Testing a 2-RDM bound against second-order perturbation theory: two C–C π bonds and one C–C σ bond of phenylacetylene with its C2–C3 bond stretched to 1.95 Å

Phenylacetylene (C₈H₆, SMILES C#Cc1ccccc1, with its heavy atoms numbered from the left), with its C2–C3 bond stretched from 1.42 to 1.95 Å. It lies in the yz plane. Bond lengths in Å: C1–C2 1.20. We keep 6 electrons in 6 localized RHF/6-31G orbitals, and freeze the other 48. Filled in the mean field: 1 = σ(C2–C3), 2 = πy(C1–C2), 3 = πx(C1–C2). Empty: 4 = σ*(C2–C3), 5 = πy*(C1–C2), 6 = πx*(C1–C2).

H = Σ h_pq E_pq + ½ Σ (pq|rs)(E_pq E_rs − δ_qr E_ps), where E_pq = a_p†a_q + b_p†b_q, and a and b annihilate up and down electrons. Our bounds are for this finite model, defined by these rounded integrals, with h_pq = h_qp, (pq|rs) = (qp|rs) = (rs|pq) and all others zero. All energies are in millihartree.
h11 = −2485, h22 = −2386, h33 = −2380, h44 = −1875, h55 = −2104, h66 = −2100, h14 = −371, h25 = 193, h36 = 194
(11|11) = 569, (11|22) = 344, (11|33) = 342, (11|44) = 551, (11|55) = 376, (11|66) = 378, (22|22) = 475, (22|33) = 436, (22|44) = 317, (22|55) = 485, (22|66) = 448, (33|33) = 474, (33|44) = 316, (33|55) = 449, (33|66) = 483, (44|44) = 604, (44|55) = 346, (44|66) = 349, (55|55) = 519, (55|66) = 476, (66|66) = 516
(12|12) = 19, (13|13) = 19, (14|14) = 157, (15|15) = 31, (16|16) = 31, (23|23) = 19, (24|24) = 12, (25|25) = 141, (26|26) = 14, (34|34) = 11, (35|35) = 14, (36|36) = 140, (45|45) = 21, (46|46) = 21, (56|56) = 20
(11|14) = 35, (11|25) = −110, (11|36) = −110, (22|14) = 91, (22|25) = 1, (33|14) = 91, (33|25) = 2, (33|36) = 3, (44|14) = −34, (44|25) = −99, (44|36) = −99, (55|14) = 107, (55|25) = −5, (55|36) = −4, (66|14) = 106, (66|25) = −6, (66|36) = −7
(12|15) = −23, (12|24) = 14, (12|45) = −18, (13|16) = −23, (13|34) = 14, (13|46) = −18, (14|25) = −41, (14|36) = −41, (15|24) = −17, (15|45) = 25, (16|34) = −17, (16|46) = 25, (23|56) = 18, (24|45) = −15, (25|36) = 112, (26|35) = 14, (26|56) = −1, (34|46) = −14

To see why a bound on the energy E of the lowest singlet is loose, we weaken the correlation. Let F = Σ ε_p n_p, where ε is the diagonal of the Fock matrix, and replace H by F + λ(H − F). Does the bound get the energy right to second order in λ, and which conditions make it do so? The variational 2-RDM (two-electron reduced density matrix) lower bound, or bootstrap, is a semidefinite program. Its unknowns are the one- and two-body moments (expectation values), and it minimizes ⟨H⟩ under conditions that the true state meets. The moments that it finds, the minimizer, need not be those of any state. They can be taken real, and averaged over spin rotations and the changes of orbitals' signs that leave H unchanged. We start with the sum rules ⟨N⟩ = 6, ⟨E_pq N⟩ = 6⟨E_pq⟩ and ⟨S²⟩ = 0, and with ⟨O†O⟩ ≥ 0 for every O that removes two electrons (the P condition), adds two (Q) or moves one (G). At each step we try further conditions, shortlist them by their results, and from that list keep the cheapest that gains at least half as much as the best, as λ → 0 when we aim at weak coupling and otherwise at λ = 1.

For orbital 1, say, α1 = a1†a1, β1 = b1†b1, α1′ = 1 − α1, n1 = E11, m1 = 2 − n1, S1 is its spin, and z1 and d1 project on zero and double occupation. A configuration lists the number of electrons in each orbital. The upper bound comes from a trial state, here the lowest singlet eigenvector, at −8712.078. Its main configurations, with their weights rounded down, are 222000 91.1%, 211011 2.1%, 022200 1.8%, 202020 1.7%, 220002 1.7%, 112110 0.38%. Numbers are computed in floating point unless they are called proved. Proved bounds are rounded outwards. Unproved energies and gains can be off by 1 in their last digit, as we round them so that they add up. Working uses the printed numbers, an expectation value given without working uses the unrounded moments, and a 0 may be a small number rounded.

The ε_p = h_pp + Σ_i [2(pp|ii) − (pi|pi)], summed over filled i, are −582, −389, −388, 313, 330 and 333. The mean-field determinant has ⟨H⟩ = −8610.
Second-order perturbation theory lowers the energy by λ² times the sum over excitations of a squared matrix element divided by the rise in F. That is 4(112² − 112·14 + 14²)/1440 ≈ 31.03 for 23→56, 141²/1438 ≈ 13.83 for 22→55, 157²/1790 ≈ 13.77 for 11→44, 140²/1442 ≈ 13.59 for 33→66, 4(41² − (−41)·(−17) + 17²)/1614 ≈ 3.15 for 12→45, 4(41² − (−41)·(−17) + 17²)/1616 ≈ 3.15 for 13→46, 31²/1824 ≈ 0.53 for 11→55, 31²/1830 ≈ 0.53 for 11→66 and 0.46 for the rest, which add up to 80.04.

At λ = 1, ½ and ¼, the lowest singlet's energy less the determinant's, divided by λ², is −102.078, −88.281 and −83.785. The gaps that P, Q and G leave, divided by λ², are 8.437, 4.737 and 3.633. Their limit as λ → 0 comes from another semidefinite program, for the first- and second-order changes in the moments, and is 2.924. It isn't zero, so P, Q and G get even the second-order energy wrong.

Step 1. We aim at weak coupling, and look at λ = ¼, with the lowest eigenvector there as the trial state. We show a few of the moments, rounded, in units of 10⁻⁵. We mostly pick ones that differ a lot from the trial state's, or that a test below depends on.
moment | meaning | trial state | minimizer
z1 | σ(C2–C3) empty | 62 | 78
m1m3 | holes in σ(C2–C3) times holes in πx(C1–C2) | 13 | 82
n4n5 | electrons in σ*(C2–C3) times electrons in πy*(C1–C2) | 13 | 77
S1·S4 | spin correlation of σ(C2–C3) and σ*(C2–C3) | −12 | −8
E41² | a pair from σ(C2–C3) to σ*(C2–C3) | −4835 | −5274
E13E64 | electrons from πx(C1–C2) to σ(C2–C3) and from σ*(C2–C3) to πx*(C1–C2) | 135 | 176
E52E63 | electrons from πy(C1–C2) to πy*(C1–C2) and from πx(C1–C2) to πx*(C1–C2) | −7375 | −7647
Against the trial state, the minimizer changes the terms of H that move no electrons by +0.250. Among the others, it saves most on moving a pair from σ(C2–C3) to σ*(C2–C3) (−0.172), then two electrons from πy(C1–C2) and πx(C1–C2) to πy*(C1–C2) and πx*(C1–C2) (−0.140).
With K = n4 + n5 + n6 electrons excited, ⟨K(K − 1)⟩/⟨K⟩ would be 1 for double excitations alone. It is 1.01 in the trial state and 1.40 in the minimizer, whose excitations come in larger bunches.

To leading order, a double excitation's probability is the square of its amplitude, the moment that moves two electrons from given filled to given empty spin orbitals. So the sum of those squares, divided by half the number of excited electrons, should be at most 1 to that order. It is 0.999 in the trial state and 1.050 in the minimizer, which gets more amplitude than it pays for in excited electrons.

To find the numbered tests, we scan thousands of simple inequalities at the minimizer, and pick a few that it breaks, favouring short ones with a large estimated gain.

(1) X = β1′ + α4 − α1′ takes integer values, so X(X − 1) ≥ 0.
⟨½X(X − 1)⟩ = ⟨α1′ − α1′β1′ − α1′α4 + β1′α4⟩ = 81 − 78 − 81 + 76 = −2, which is impossible. The trial state gives 4.3.

Erdahl's T2 condition is ⟨O†O + OO†⟩ ≥ 0 for any sum O of products of a creator followed by two annihilators. The three-body terms cancel.
(2) This tests the amplitude for moving two electrons from πx(C1–C2) and σ*(C2–C3) to σ(C2–C3) and πx*(C1–C2) with the T2 operators u = b1†a1a4, v = b2†a1a5 and w = b3†a1a6, writing (u,v) for ⟨u†v + vu†⟩.
(u,u) = ⟨α1β1′α4 + α1′β1α4′⟩ = ⟨α1′ − α1′β1′ − α1′α4 + β1′α4⟩ = 81 − 78 − 81 + 76 = −2, which is already impossible
(v,v) = ⟨α1β2′α5 + α1′β2α5′⟩ = ⟨α1′ − α1′β2′ − α1′α5 + β2′α5⟩ = 81 − 18 − 20 + 74 = 117
(w,w) = ⟨α1β3′α6 + α1′β3α6′⟩ = ⟨α1′ − α1′β3′ − α1′α6 + β3′α6⟩ = 81 − 21 − 19 + 74 = 115
(u,v) = ⟨−a5†b1†b2a4⟩ = −29
(u,w) = ⟨−a6†b1†b3a4⟩ = −32
(v,w) = ⟨−a6†b2†b3a5⟩ = 17
For O = 7u + v + w, (O,O) = 49(−2) + 117 + 115 + 14(−29) + 14(−32) + 2(17) = −686, which is impossible. The trial state gives 26.3.

T1 is like T2, but for products of three annihilators. T2′ extends T2 by letting each of its two squares add its own single annihilators, on any of the same orbitals, to O. Braces limit O to some orbitals. Three sets in braces give the orbitals for each of O's three factors. Doublet or quartet limits O to that spin. We can ask that a few orbitals have a positive reduced density matrix, with only the electron numbers and spins that the other orbitals can complete. Its higher moments are new unknowns, shared with any other condition on those orbitals.
A condition's cost is its number of Lagrange multipliers: one for an equation or inequality, and r(r + 1)/2 for each spin block with r rows, which makes 2034 for P, Q and G.
Several candidates are chosen in advance, with each factor on all the filled or all the empty orbitals. They include two blocks of T2′ that we already expect, together, to get the second order right. To search for good orbitals for another condition, we estimate the gains of many choices at the λ that we look at, solve with up to three of the most promising, and list the best at that λ. Other candidates may just take the orbitals of a numbered test. In all we solve with 20 conditions, and list 13.
condition | cost | gap/λ² at 1 | at ½ | at ¼ | as λ → 0
(2) alone | 1 | 6.577 | 2.999 | 2.328 | 1.959
density matrix of {1,4} | 15 | 8.273 | 4.688 | 3.549 | 2.779
quartet T1 | 210 | 8.333 | 4.717 | 3.619 | 2.911
T2′ on {1,3}†{1,3}{4,6} | 336 | 6.985 | 3.138 | 2.180 | 1.670
T1 on {1,2,3}{1,2,3}{4,5,6} | 423 | 4.255 | 1.150 | 0.446 | 0.208
T2 on {1,2,3}†{4,5,6}{4,5,6} | 423 | 8.437 | 4.737 | 3.633 | 2.924
T2 on {1,3,4} | 423 | 8.215 | 4.633 | 3.525 | 2.770
T2′ on {1,4,6} | 606 | 7.969 | 4.401 | 3.334 | 2.629
T2 on {1,3,6}†{1,6}{1,3,4} | 681 | 6.841 | 2.990 | 2.064 | 1.608
T2′ on {1,2,3}†{4,5,6}{4,5,6} | 825 | 5.123 | 1.474 | 0.611 | 0.027
T2′ on {4,5,6}†{1,2,3}{1,2,3} | 825 | 5.161 | 1.693 | 0.864 | 0.355
T2′ on {1,2,3}†{4,5,6}{4,5,6} plus T2′ on {4,5,6}†{1,2,3}{1,2,3} | 1650 | 4.640 | 1.374 | 0.549 | 0.000
T2 on {4,5,6}†{1,2,3}{4,5,6} | 1863 | 5.259 | 1.874 | 1.094 | 0.734
The cheapest that gets the second order right, to these digits, is T2′ on {1,2,3}†{4,5,6}{4,5,6} plus T2′ on {4,5,6}†{1,2,3}{1,2,3}. We keep T1 on {1,2,3}{1,2,3}{4,5,6}.

Step 2. We aim at weak coupling, and look at λ = ¼, with the lowest eigenvector there as the trial state. The unit is now 10⁻⁶.
moment | meaning | trial state | minimizer
d4 | σ*(C2–C3) doubly occupied | 593 | 613
m1n6 | holes in σ(C2–C3) times electrons in πx*(C1–C2) | 205 | 372
S2·S3 | spin correlation of πy(C1–C2) and πx(C1–C2) | −182 | −100
S3·S5 | spin correlation of πx(C1–C2) and πy*(C1–C2) | 154 | 98
E51E42 | electrons from σ(C2–C3) to πy*(C1–C2) and from πy(C1–C2) to σ*(C2–C3) | 165 | 2498

The ratio of squared amplitudes to excited pairs is now 1.010.

(3) This tests the amplitude for moving two electrons from πx(C1–C2) and σ*(C2–C3) to σ(C2–C3) and πx*(C1–C2) with the T1 operators u = a1a4b6, v = a1b4a6 and w = a3a4b4.
(u,u) = ⟨α1α4β6 + α1′α4′β6′⟩ = ⟨α1′ − α1′α4 − α1′β6 + α4β6⟩ = 770 − 713 − 114 + 80 = 23
(v,v) = ⟨α1β4α6 + α1′β4′α6′⟩ = ⟨α1′ − α1′β4 − α1′α6 + β4α6⟩ = 770 − 634 − 72 + 80 = 144
(w,w) = ⟨α3α4β4 + α3′α4′β4′⟩ = ⟨α3′ − α3′α4 − α3′β4 + α4β4⟩ = 1438 − 44 − 72 + 613 = 1935
(u,v) = ⟨−a4†b6†b4a6⟩ = −44
(u,w) = ⟨a1†b6†b4a3⟩ = 215
(v,w) = ⟨−a1†a6†a4a3⟩ = −532
For O = 5u − 5v − 2w, (O,O) = 25(23) + 25(144) + 4(1935) − 50(−44) − 20(215) + 20(−532) = −825, which is impossible. The trial state gives 1501.

(4) This tests the amplitude for moving two electrons from πy(C1–C2) and σ*(C2–C3) to σ(C2–C3) and πy*(C1–C2) with the T2 operators u = b4†a1a4, v = b5†a2a4 and w = b6†a3a4.
(u,u) = ⟨α1α4β4′ + α1′α4′β4⟩ = ⟨α4 − α1′α4 + α1′β4 − α4β4⟩ = 727 − 713 + 634 − 613 = 35
(v,v) = ⟨α2α4β5′ + α2′α4′β5⟩ = ⟨α4 − α2′α4 + α2′β5 − α4β5⟩ = 727 − 39 + 705 − 78 = 1315
(w,w) = ⟨α3α4β6′ + α3′α4′β6⟩ = ⟨α4 − α3′α4 + α3′β6 − α4β6⟩ = 727 − 44 + 687 − 80 = 1290
(u,v) = ⟨−a1†b5†b4a2⟩ = −215
(u,w) = ⟨−a1†b6†b4a3⟩ = −215
(v,w) = ⟨−a2†b6†b5a3⟩ = 101
For O = 7u + v + w, (O,O) = 49(35) + 1315 + 1290 + 14(−215) + 14(−215) + 2(101) = −1498, which is impossible. The trial state gives 233.

We solve with 16 conditions, and list 8.
condition | cost | gap/λ² at 1 | at ½ | at ¼ | as λ → 0
(4) alone | 1 | 4.243 | 1.096 | 0.398 | 0.175
T1 on {1,3,4,6} | 220 | 3.761 | 1.058 | 0.425 | 0.193
T1 on {1,5,6}{1,5,6}{2,3,4} | 423 | 3.826 | 0.920 | 0.319 | 0.126
T2 on {1,3,4,6}†{3,6}{1,3,4} | 1200 | 4.008 | 1.088 | 0.405 | 0.173
T2′ on {1,3,4,6}†{1,4}{3,4,6} | 1588 | 3.727 | 1.010 | 0.381 | 0.168
T2′ on {1,2,3}†{4,5,6}{4,5,6} plus T2′ on {4,5,6}†{1,2,3}{1,2,3} | 1650 | 3.462 | 0.766 | 0.216 | 0.000
T2 on {4,5,6}†{1,2,3}{4,5,6} | 1863 | 3.976 | 0.996 | 0.341 | 0.132
T2 on {1,2,3}†{1,2,3}{4,5,6} | 1863 | 3.762 | 0.904 | 0.269 | 0.070
The cheapest that gets the second order right, to these digits, is T2′ on {1,2,3}†{4,5,6}{4,5,6} plus T2′ on {4,5,6}†{1,2,3}{1,2,3}. We keep T2′ on {1,2,3}†{4,5,6}{4,5,6} plus T2′ on {4,5,6}†{1,2,3}{1,2,3}.

Step 3. We aim at full strength, and look at λ = 1. The unit is now 10⁻⁴.
moment | meaning | trial state | minimizer
z1 | σ(C2–C3) empty | 209 | 237
m1m3 | holes in σ(C2–C3) times holes in πx(C1–C2) | 76 | 200
m1n6 | holes in σ(C2–C3) times electrons in πx*(C1–C2) | 87 | 217
E12E54 | electrons from πy(C1–C2) to σ(C2–C3) and from σ*(C2–C3) to πy*(C1–C2) | 423 | 469
E52E63 | electrons from πy(C1–C2) to πy*(C1–C2) and from πx(C1–C2) to πx*(C1–C2) | −2786 | −3004
Against the trial state, the minimizer changes the terms of H that move no electrons by +7.01. Among the others, it saves most on moving two electrons from πy(C1–C2) and πx(C1–C2) to πy*(C1–C2) and πx*(C1–C2) (−4.43).
⟨K(K − 1)⟩/⟨K⟩ is 1.33, against 1.16 in the trial state.

(5) This tests the amplitude for moving two electrons from πy(C1–C2) and σ*(C2–C3) to σ(C2–C3) and πy*(C1–C2) with the T2 operators u = b1†a1a4, v = b2†a1a5 and w = b3†a1a6.
(u,u) = ⟨α1β1′α4 + α1′β1α4′⟩ = ⟨α1′ − α1′β1′ − α1′α4 + β1′α4⟩ = 274 − 237 − 247 + 242 = 32
(v,v) = ⟨α1β2′α5 + α1′β2α5′⟩ = ⟨α1′ − α1′β2′ − α1′α5 + β2′α5⟩ = 274 − 58 − 49 + 235 = 402
(w,w) = ⟨α1β3′α6 + α1′β3α6′⟩ = ⟨α1′ − α1′β3′ − α1′α6 + β3′α6⟩ = 274 − 62 − 50 + 231 = 393
(u,v) = ⟨−a5†b1†b2a4⟩ = −107
(u,w) = ⟨−a6†b1†b3a4⟩ = −106
(v,w) = ⟨−a6†b2†b3a5⟩ = 103
For O = 5u + v + w, (O,O) = 25(32) + 402 + 393 + 10(−107) + 10(−106) + 2(103) = −329, which is impossible. The trial state gives 83.

We solve with 6 conditions, and list 5.
condition | cost | gap/λ² at 1 | at ½ | at ¼ | as λ → 0
(5) with any coefficients | 6 | 3.218 | 0.695 | 0.191 | 0.000
quartet T1 | 210 | 3.357 | 0.762 | 0.216 | 0.000
T1 on {1,2,3}{4,5,6}{4,5,6} | 423 | 3.373 | 0.755 | 0.211 | 0.000
T2 on {1,3,4,6} | 2380 | 2.908 | 0.623 | 0.191 | 0.000
quartet T2 on {1,3,4,5,6}†{1,3,4,5,6}{2,3,4,5,6} | 2850 | 2.167 | 0.398 | 0.116 | 0.000
We keep quartet T2 on {1,3,4,5,6}†{1,3,4,5,6}{2,3,4,5,6}.

Step 4. We aim at full strength, and look at λ = 1. The unit is now 10⁻⁵.
moment | meaning | trial state | minimizer
d4 | σ*(C2–C3) doubly occupied | 2042 | 2064
n5 | electrons in πy*(C1–C2) | 6777 | 7242
n6 | electrons in πx*(C1–C2) | 6666 | 7106
m1n4 | holes in σ(C2–C3) times electrons in σ*(C2–C3) | 9004 | 9440
E52E63 | electrons from πy(C1–C2) to πy*(C1–C2) and from πx(C1–C2) to πx*(C1–C2) | −27860 | −29503
Against the trial state, the minimizer changes the terms of H that move no electrons by +4.14. Among the others, it saves most on moving two electrons from πy(C1–C2) and πx(C1–C2) to πy*(C1–C2) and πx*(C1–C2) (−3.48).

(6) X = m1 − n4, or 2 less the electrons in σ(C2–C3) and σ*(C2–C3), takes integer values, so X² ≥ X.
⟨X⟩ = ⟨m1 − n4⟩ = 5320 − 5134 = 186
⟨X²⟩ = ⟨m1 + n4 + 2 z1 + 2 d4 − 2 m1n4⟩ = 5320 + 5134 + 2(2211) + 2(2064) − 2(9440) = 124
⟨½X(X − 1)⟩ = ½(124) − ½(186) = −31, which is impossible. The trial state gives 77.

condition | cost | gap/λ² at 1 | at ½ | at ¼ | as λ → 0
(6) for every choice of orbitals | 15 | 2.159 | 0.398 | 0.116 | 0.000
density matrices of {1,2,4,5} and {1,3,4,6} | 1720 | 1.271 | 0.219 | 0.050 | 0.000
T2 on {4,5,6}†{1,2,3}{4,5,6} | 1863 | 2.167 | 0.398 | 0.116 | 0.000
all of T1 | 2695 | 1.475 | 0.324 | 0.098 | 0.000
quartet T2 | 4095 | 2.052 | 0.359 | 0.104 | 0.000
We keep the density matrices of {1,2,4,5} and {1,3,4,6}.

At λ = 1 the gap is now 1.271, and the error in the second-order energy has gone from 2.924 to 0.000. Leaving out each addition in turn would lose 0.076, 0.619, 0.111 and 0.896 at λ = 1. For comparison, P, Q and G would leave 2.702 with all of T1 at a cost of 2695, or 0.763 with all of T2′ at a cost of 30201.

For the conditions that we kept, the Lagrange multipliers write H as a constant plus terms with nonnegative expectation values (a sum-of-squares certificate, too long to print). Rounding them and the trial state, checking in exact arithmetic and rounding the result outwards proves −8713.349 ≤ E ≤ −8712.078.
Evaluating the certificate in the trial state shows where the remaining gap is, rounded so as to add up: 0.010 in P, 0.034 in Q, 0.827 in G, 0.022 in T1 on {1,2,3}{1,2,3}{4,5,6}, 0.183 in T2′ on {1,2,3}†{4,5,6}{4,5,6} plus T2′ on {4,5,6}†{1,2,3}{1,2,3}, 0.061 in quartet T2 on {1,3,4,5,6}†{1,3,4,5,6}{2,3,4,5,6} and 0.134 in the density matrices of {1,2,4,5} and {1,3,4,6}.